Two electrons and a fixed charge of −1 in a cavity of radius 2, lowest ³Pᵉ state: a two-sided bound from Temple's inequality, and the terms that raise the lower bound

Electrons 1 and 2 move around a fixed centre of charge −1. Their distances from it are a and b, and from each other u, and ∇ acts on the coordinates of both. A hard wall confines them to a ≤ 2 and b ≤ 2. E is the lowest level with orbital angular momentum 1 and even parity. In atomic units
  H = −∇²/2 + V, with V = 1/a + 1/b + 1/u.
The task is to bound E from both sides, without a basis set. Proved bounds are rounded outwards at each step, starting from unrounded values. The window and the final percentages come from the printed energies, and a number after “at most” is rounded up.

Use Hylleraas's coordinates s = a + b, t = a − b and u. Let p = ab, and let c = (a² + b² − u²)/(2ab) be the cosine of the angle at the centre. So V = 1/u + s/p, and the configurations are |t| ≤ u ≤ s, with a ≤ 2 and b ≤ 2. The Cartesian coordinates x₁, y₁, x₂, y₂ are measured from the centre. The lowest state with angular momentum 0 about the z axis is unique and has no nodes beyond those that its symmetry forces, so it is χ times a function of s, t and u that is even in t, where χ = x₁y₂ − y₁x₂. As ∇²χ = 0, ∇²(χf) = χΔf, where Δf = ∇²f + 2∇χ·∇f/χ. Then
  |∇s|² = 2, |∇t|² = 2, |∇u|² = 2, ∇s·∇t = 0, ∇s·∇u = s(1 − c)/u, ∇t·∇u = t(1 + c)/u, Δs = 4s/p, Δt = −4t/p, Δu = 8/u.

Let E₁ be the next level among states of this form, or the start of their continuum if there is none. On these states (H − E)(H − E₁) ≥ 0, as no level lies between. For a trial state with mean ⟨H⟩ < E₁ and variance σ² = ⟨H²⟩ − ⟨H⟩², that gives
  ⟨H⟩ − σ²/(E₁ − ⟨H⟩) ≤ E ≤ ⟨H⟩ (Temple's inequality).
E₁ may be replaced by a proved lower bound that is still above ⟨H⟩, but not by a variational estimate, which is too high. So first bound E₁ from below.

Leaving out the nonnegative terms 1/a + 1/b + 1/u can only lower each level. What is left is K = −∇²/2. The particles move independently in the cavity, where an orbital has energy j²/8, where j is a zero of a spherical Bessel function. The two lowest states of this symmetry are 1p² (j² > 20.19) and 1d² (j² > 33.21). This proves E₁ ≥ 8.302.

So use E₁ ≥ 8.302. Now take ψ = χwP exp(−S), where w = 4 − 2s + 0.25s² − 0.25t² vanishes on the wall. For any function g,
  H(χg exp(−S)) = χ(Wg + ∇S·∇g − Δg/2) exp(−S), with W = V + ΔS/2 − |∇S|²/2.
The variance is the mean square of Hψ/ψ − ⟨H⟩, the deviation of the local energy. Each round shows how much of it lies in a few regions, but chooses its term by scanning a fixed list of 31 terms for P and 5 for S. A constant in a denominator is tried at two values, and the better is used. Terms are ranked by the lower bound that they give. The best term, one of the next four, the one with the lowest ⟨H⟩ and a few drawn at random are shortlisted and optimized more thoroughly, and the best of them is kept. A large variational calculation, which is no part of the proof, is done first to set the regions and the constants, to measure gains and to judge when to stop.
The tables below are only computed. Those of the shortlists use unrounded values, and leave out near-ties with the best. For each state that is kept, P is optimized again after S is rounded, and ⟨H⟩ and σ² are enclosed by quadrature with rigorous error bounds.

Start with S = 0 and P = 1.
Then ⟨H⟩ ≈ 7.6353 and σ² ≤ 3.44. Temple's correction is at most 3.44/0.666 ≤ 5.17, which proves 2.46 ≤ E ≤ 7.636.

Round 1. Of six regions, which may overlap, those with the most variance are:
  region | probability | share of σ² | mean deviation there
  min(a, b) < 0.68 | 10% | 12% | 1.1
  max(a, b) > 1.7 | 14% | 80% | 2.7
  c > 0.6 | 10% | 11% | 0.5
With all the parameters optimized again for each shortlisted term:
  term | its coefficient | ⟨H⟩ | σ² | lower bound
  s³ in P | −0.012 | 7.594 | 1.17 | 5.95
  s²t² in P | −0.035 | 7.587 | 1.35 | 5.69
  u³/s in P | −0.069 | 7.674 | 2.08 | 4.37
  t²/u in P | −0.43 | 7.604 | 2.05 | 4.67
  s²u in P | −0.016 | 7.616 | 1.28 | 5.75
Keep s³ in P, although s²t² in P gives a lower ⟨H⟩. Rounded, S = 0 and P = 1 − 0.012s³.
Then ⟨H⟩ ≈ 7.5930 and σ² ≤ 1.17. Temple's correction is at most 1.17/0.709 ≤ 1.66, which proves 5.93 ≤ E ≤ 7.593.

Round 2. Of six regions, which may overlap, those with the most variance are:
  region | probability | share of σ² | mean deviation there
  min(a, b) < 0.68 | 13% | 54% | 1.6
  s < 1.8 | 10% | 29% | 1.3
  max(a, b) > 1.7 | 10% | 41% | 0.9
With all the parameters optimized again for each shortlisted term:
  term | its coefficient | ⟨H⟩ | σ² | lower bound
  t²/(1 + s) in P | −0.57 | 7.537 | 0.303 | 7.14
  t² in P | −0.16 | 7.538 | 0.328 | 7.11
  1/(0.5 + 0.5s + 0.5t) + 1/(0.5 + 0.5s − 0.5t) in P | −0.30 | 7.534 | 0.579 | 6.78
  t²/s in P | −0.38 | 7.537 | 0.311 | 7.13
  u² in P | no gain (meaning under about 1% of what is left to gain)
  t² in S | 0.25 | 7.538 | 0.315 | 7.13
  su in P | no gain
Keep t²/(1 + s) in P, although 1/(0.5 + 0.5s + 0.5t) + 1/(0.5 + 0.5s − 0.5t) in P gives a lower ⟨H⟩. Rounded, S = 0 and P = 1 − 0.01s³ − 0.6t²/(1 + s).
Then ⟨H⟩ ≈ 7.5351 and σ² ≤ 0.310. Temple's correction is at most 0.310/0.766 ≤ 0.405, which proves 7.130 ≤ E ≤ 7.536.

Round 3. Of six regions, which may overlap, those with the most variance are:
  region | probability | share of σ² | mean deviation there
  u < 1.1 | 12% | 59% | 0.8
  min(a, b) < 0.68 | 10% | 59% | 0.7
  s < 1.8 | 9% | 62% | 1.1
With all the parameters optimized again for each shortlisted term:
  term | its coefficient | ⟨H⟩ | σ² | lower bound
  1/(1 + s) in P | −1.0 | 7.5139 | 0.141 | 7.334
  s²t² in P | −0.0029 | 7.5362 | 0.298 | 7.147
  u in S | −0.19 | 7.5101 | 0.159 | 7.309
  u/(3 + u) in P | 1.3 | 7.5128 | 0.167 | 7.301
  t⁶ in P | 0.0048 | 7.5364 | 0.292 | 7.155
  t⁴u in P | 0.0052 | 7.5366 | 0.297 | 7.149
Keep 1/(1 + s) in P, although u in S gives a lower ⟨H⟩. Rounded, S = 0 and P = 1 − 0.0095s³ − 0.36t²/(1 + s) − 1/(1 + s).
Then ⟨H⟩ ≈ 7.5143 and σ² ≤ 0.143. Temple's correction is at most 0.143/0.787 ≤ 0.182, which proves 7.332 ≤ E ≤ 7.515.

Round 4. Of six regions, which may overlap, those with the most variance are:
  region | probability | share of σ² | mean deviation there
  u < 1.1 | 12% | 39% | 0.54
  max(a, b) > 1.7 | 10% | 32% | 0.27
  c > 0.6 | 10% | 32% | 0.48
With all the parameters optimized again for each shortlisted term:
  term | its coefficient | ⟨H⟩ | σ² | lower bound
  t²/(3 + u) in P | −0.67 | 7.5110 | 0.103 | 7.381
  t² in P | −0.13 | 7.5118 | 0.0913 | 7.396
  s in P | −0.099 | 7.5148 | 0.132 | 7.347
  u/(1 + s) in P | 0.26 | 7.5031 | 0.0943 | 7.385
  su² in P | no gain
  1/(0.5 + 0.5s + 0.5t) + 1/(0.5 + 0.5s − 0.5t) in P | 0.30 | 7.5117 | 0.0934 | 7.394
Keep t² in P, although u/(1 + s) in P gives a lower ⟨H⟩. Rounded, S = 0 and P = 1 − 0.0087s³ + 0.1t²/(1 + s) − 1.2/(1 + s) − 0.13t².
Then ⟨H⟩ ≈ 7.5119 and σ² ≤ 0.0916. Temple's correction is at most 0.0916/0.790 ≤ 0.116, which proves 7.395 ≤ E ≤ 7.512.

Round 5. Of six regions, which may overlap, those with the most variance are:
  region | probability | share of σ² | mean deviation there
  u < 1.1 | 11% | 41% | 0.43
  max(a, b) > 1.7 | 11% | 27% | 0.25
  c > 0.6 | 10% | 42% | 0.48
With all the parameters optimized again for each shortlisted term:
  term | its coefficient | ⟨H⟩ | σ² | lower bound
  u/(3 + u) in P | 0.40 | 7.5023 | 0.0534 | 7.436
  su² in P | 0.00068 | 7.5103 | 0.0885 | 7.398
  su in P | 0.0069 | 7.5076 | 0.0816 | 7.405
  t²u² in P | no gain
Keep u/(3 + u) in P. Rounded, S = 0 and P = 1 − 0.011s³ + 0.06t²/(1 + s) − 1.2/(1 + s) − 0.15t² + 0.4u/(3 + u).
Then ⟨H⟩ ≈ 7.50244 and σ² ≤ 0.0541. Temple's correction is at most 0.0541/0.799 ≤ 0.0678, which proves 7.4346 ≤ E ≤ 7.5025.

Round 6. Of six regions, which may overlap, those with the most variance are:
  region | probability | share of σ² | mean deviation there
  min(a, b) < 0.68 | 8% | 19% | 0.09
  max(a, b) > 1.7 | 11% | 55% | 0.28
  c > 0.6 | 9% | 13% | 0.11
With all the parameters optimized again for each shortlisted term:
  term | its coefficient | ⟨H⟩ | σ² | lower bound
  t⁴ in P | 0.012 | 7.5021 | 0.0430 | 7.448
  u²/s in P | −0.010 | 7.5026 | 0.0529 | 7.436
  u/(5 + s) in P | −0.19 | 7.5026 | 0.0531 | 7.436
  s² + t² in S | 0.21 | 7.5041 | 0.0321 | 7.464
  t²/u in P | no gain
  su in P | −0.0097 | 7.5023 | 0.0491 | 7.441
Keep s² + t² in S, although t⁴ in P gives a lower ⟨H⟩. Rounded, S = 0.207(s² + t²) and P = 1 + 0.14s³ + 0.6t²/(1 + s) − 1.1/(1 + s) − 0.3t² + 1.1u/(3 + u).
Then ⟨H⟩ ≈ 7.50417 and σ² ≤ 0.0326. Temple's correction is at most 0.0326/0.797 ≤ 0.0410, which proves 7.4631 ≤ E ≤ 7.5042.

Round 7. Of six regions, which may overlap, those with the most variance are:
  region | probability | share of σ² | mean deviation there
  u < 1.1 | 10% | 40% | 0.20
  max(a, b) > 1.7 | 10% | 30% | −0.03
  c > 0.6 | 10% | 43% | 0.26
With all the parameters optimized again for each shortlisted term:
  term | its coefficient | ⟨H⟩ | σ² | lower bound
  su in P | 0.15 | 7.49986 | 0.0143 | 7.4820
  su² in P | 0.035 | 7.50021 | 0.0185 | 7.4771
  s in S | −0.73 | 7.49945 | 0.00314 | 7.4955
Keep s in S. Rounded, S = 0.17(s² + t²) − 0.73s and P = 1 − 0.008s³ + 0.22t²/(1 + s) − 0.48/(1 + s) − 0.15t² + 0.8u/(3 + u).
Then ⟨H⟩ ≈ 7.499475 and σ² ≤ 0.00319. Temple's correction is at most 0.00319/0.802 ≤ 0.00398, which proves 7.49549 ≤ E ≤ 7.49948.
Only seven rounds were planned, so stop here.

The window is 0.0040 wide. The large variational calculation gives E ≈ 7.49908 and E₁ ≤ 10.65 (computed). So 90% of the window lies below E, and a better bound on E₁ could cut Temple's correction by at most 75%.